Weighted clusters for the transverse-field Ising antiferromagnet on a bond-depleted pyrochlore lattice, J = (1, 0.2, 0.8), h = 1.2

Spins 1/2 with Pauli matrices X, Y, Z sit on an infinite pyrochlore lattice with 1/4 of its bonds removed. Its 3D cell has eight sites (A, B, C1 to C6), and C1(0,1,0) is C1 shifted by (0,1,0) cells. Each cell's 18 bonds form three symmetry classes:
class 1, J₁ = 1: C1–C2, C1–C5, C2–C5, C3–C4, C3–C6, C4–C6 (making triangles)
class 2, J₂ = 0.2: A–C1(0,1,0), A–C2, A–C3(1,0,1), A–C4(0,0,1), A–C5(−1,1,0), A–C6(0,1,1) (making six-arm stars)
class 3, J₃ = 0.8: B–C1, B–C2, B–C3, B–C4, B–C5, B–C6 (making six-arm stars)
H = Σ J ZᵢZⱼ − h Σ Xᵢ counts each bond once, with h = 1.2. Bound the ground-state energy per site, e.

Bounds are rounded outwards (lower ones down, upper ones up). Gaps and percentages come from the printed numbers.

Let z₁, z₂, z₃ be the means of ⟨ZZ⟩ over each class and x(A), x(B), x(C) those of ⟨X⟩ over each letter's sites. Then e = 0.75 z₁ + 0.15 z₂ + 0.6 z₃ − 0.15 x(A) − 0.15 x(B) − 0.9 x(C). A site's X term anticommutes with its half of its bonds, of norm 0.6 at an A site, 2.4 at a B site and 1.5 at a C site. Their squares add, so e ≥ −(1/8)√(1.2² + 0.6²) − (1/8)√(1.2² + 2.4²) − (3/4)√(1.2² + 1.5²) ≥ −1.9439.

Any state bounds e from above. These repeat a unit along the given cell vectors, perhaps with commuting or disjoint gates on top, so that interval arithmetic can evaluate them on the infinite lattice.
optimized unit | repeated by | e ≤
eight unentangled spins | (1,0,0) (0,1,0) (0,0,1) | −1.2003
eight spins with 18 commuting gates exp(−iθSᶻSᶻ), one a bond, in local axes | (1,0,0) (0,1,0) (0,0,1) | −1.3356
one 16-site cluster | (1,0,0) (1,−1,1) (1,−2,0) | −1.3480
one 16-site cluster joined by two 4-site gates | (1,0,0) (1,−1,1) (1,−2,0) | −1.3512

For Anderson's cluster bound, spread one cell's total couplings, 6 for z₁, 1.2 for z₂, 4.8 for z₃, −1.2 for x(A), −1.2 for x(B) and −7.2 for x(C), over the matching terms in a cluster, to make an operator W. Averaged over its symmetry copies, ⟨W⟩ = 8e in the ground state, so e ≥ λ/8 for its lowest eigenvalue λ. The weights can be tuned, and other terms added with weights that cancel over equivalent places, since neither changes that average. These are five of 38 clusters tried with tuned weights, each the best trade-off of bound and simplicity in its size range, except IV, picked as a weaker contrast:
I, a tetrahedron with three of its six neighbours: B, C1, C2, C5, A, A(0,−1,0), A(1,−1,0)
II, B with its six neighbours and two further sites: B, C1, C2, C5, C4, C3, C6, A(−1,0,−1), A(0,−1,−1)
III, a tetrahedron with its six neighbours: B, C1, C2, C5, C3, C4, C6, A, A(0,−1,0), A(1,−1,0)
IV, a class-2 bond with six of its eight neighbours and three further sites: A, C1(0,1,0), B(0,1,0), C4(0,0,1), B(0,0,1), C2(0,1,0), C5(0,1,0), C2, C5(−1,1,0), C3(0,0,1), C6(0,0,1)
V, B with its six neighbours and six further sites: B, C1, C2, C3, C4, C5, C6, A, A(0,−1,0), A(0,0,−1), A(1,−1,0), A(−1,0,−1), A(0,−1,−1)

The table has certified lower bounds on e, with the number of free weights in brackets. The gap is from a row's best bound to the best trial state's energy, relative to that energy's magnitude, 1.3512.
cluster | sites | bonds by class | equal weights | tuned weights | added pair terms | added three-site terms | gap | seconds
I | 7 | 3+3+3 | −1.3670 | none free | none free | none free | 1.2% | <0.1
II | 9 | 6+2+6 | −1.3727 | −1.3602 (9) | −1.3584 (36) | −1.3584 (201) | 0.53% | 9
III | 10 | 6+3+6 | −1.3667 | −1.3584 (3) | −1.3584 (7) | −1.3584 (31) | 0.53% | 1
IV | 11 | 6+4+6 | −1.3874 | −1.3652 (13) | −1.3635 (47) | not run | 0.91% | 6
V | 13 | 6+6+6 | −1.3582 | none free | none free | not run | 0.52% | 2
The 10 sites of III beat the 11 of IV by 0.0051.

Number the sites of III from 1 to 10. Each row's terms share its weight evenly.
for | terms | equal weight | mean in a ground state of that W | tuned weight
z₁ | 2–3, 2–4, 3–4 | 3 | −0.200 | 5.79
z₁ | 5–6, 5–7, 6–7 | 3 | −0.193 | 0.21
z₂ | 2–9, 3–8, 4–10 | 1.2 | −0.274 | 1.2
z₃ | 1–2, 1–3, 1–4 | 2.4 | −0.143 | 3.91
z₃ | 1–5, 1–6, 1–7 | 2.4 | −0.143 | 0.89
x(A) | 8, 9, 10 | −1.2 | 0.960 | −1.2
x(B) | 1 | −1.2 | 0.896 | −1.2
x(C) | 2, 3, 4 | −3.6 | 0.886 | −7.2
x(C) | 5, 6, 7 | −3.6 | 0.923 | 0
Equal weights let x(C) be 0.886 on site 2 but 0.923 on the equivalent site 5. Tuning gives these two terms the weights −2.4 and 0, and both means become 0.910 in a mixture of the tuned W's lowest states. With these rounded weights, interval Cholesky factorization proves W ≥ −10.8672, so e ≥ −1.3584.

The best lower bound is the table's entry for V with equal weights, whose certificate isn't printed. So −1.3582 ≤ e ≤ −1.3512, which is 0.1509 to 0.1579 below the unentangled state's −1.2003. Diagonalizing 16 sites with periods (1,0,0) (1,−1,1) (1,−2,0) gives an uncertified −1.3519.
uncertified mean | optimum of cluster V | best trial state | difference × coefficient in e
z₁ | −0.1954 | −0.1934 | 0.0015
z₂ | −0.1640 | −0.0708 | 0.0140
z₃ | −0.1429 | −0.1428 | 0.0001
x(A) | 0.9855 | 0.9815 | 0.0006
x(B) | 0.8969 | 0.8987 | −0.0003
x(C) | 0.9099 | 0.9198 | −0.0089
The last column adds up to 0.0070, which is cluster V's gap.

Retuning cluster III, without added terms, at other values of h gives these bounds, beside some of its uncertified means:
h | e ≥ | x(A) | x(B) | x(C)
0.45 | −0.7298 | 0.79 | 0.60 | 0.63
0.7 | −0.9181 | 0.94 | 0.79 | 0.81
0.95 | −1.1327 | 0.97 | 0.86 | 0.88
1.45 | −1.5903 | 0.99 | 0.92 | 0.93
1.7 | −1.8261 | 0.99 | 0.93 | 0.94
2.2 | −2.3051 | 1.00 | 0.95 | 0.96
Used as a trial state at another h, the original ground state has energy e + (−0.125 x(A) − 0.125 x(B) − 0.75 x(C))(h − 1.2), which can't be below that row's bound. Since e ≤ −1.3512, h = 1.7 gives 0.125 x(A) + 0.125 x(B) + 0.75 x(C) ≤ (−1.8261 + 1.3512)/(−0.5) ≤ 0.950 and h = 0.95 gives 0.125 x(A) + 0.125 x(B) + 0.75 x(C) ≥ (−1.1327 + 1.3512)/0.25 ≥ 0.874.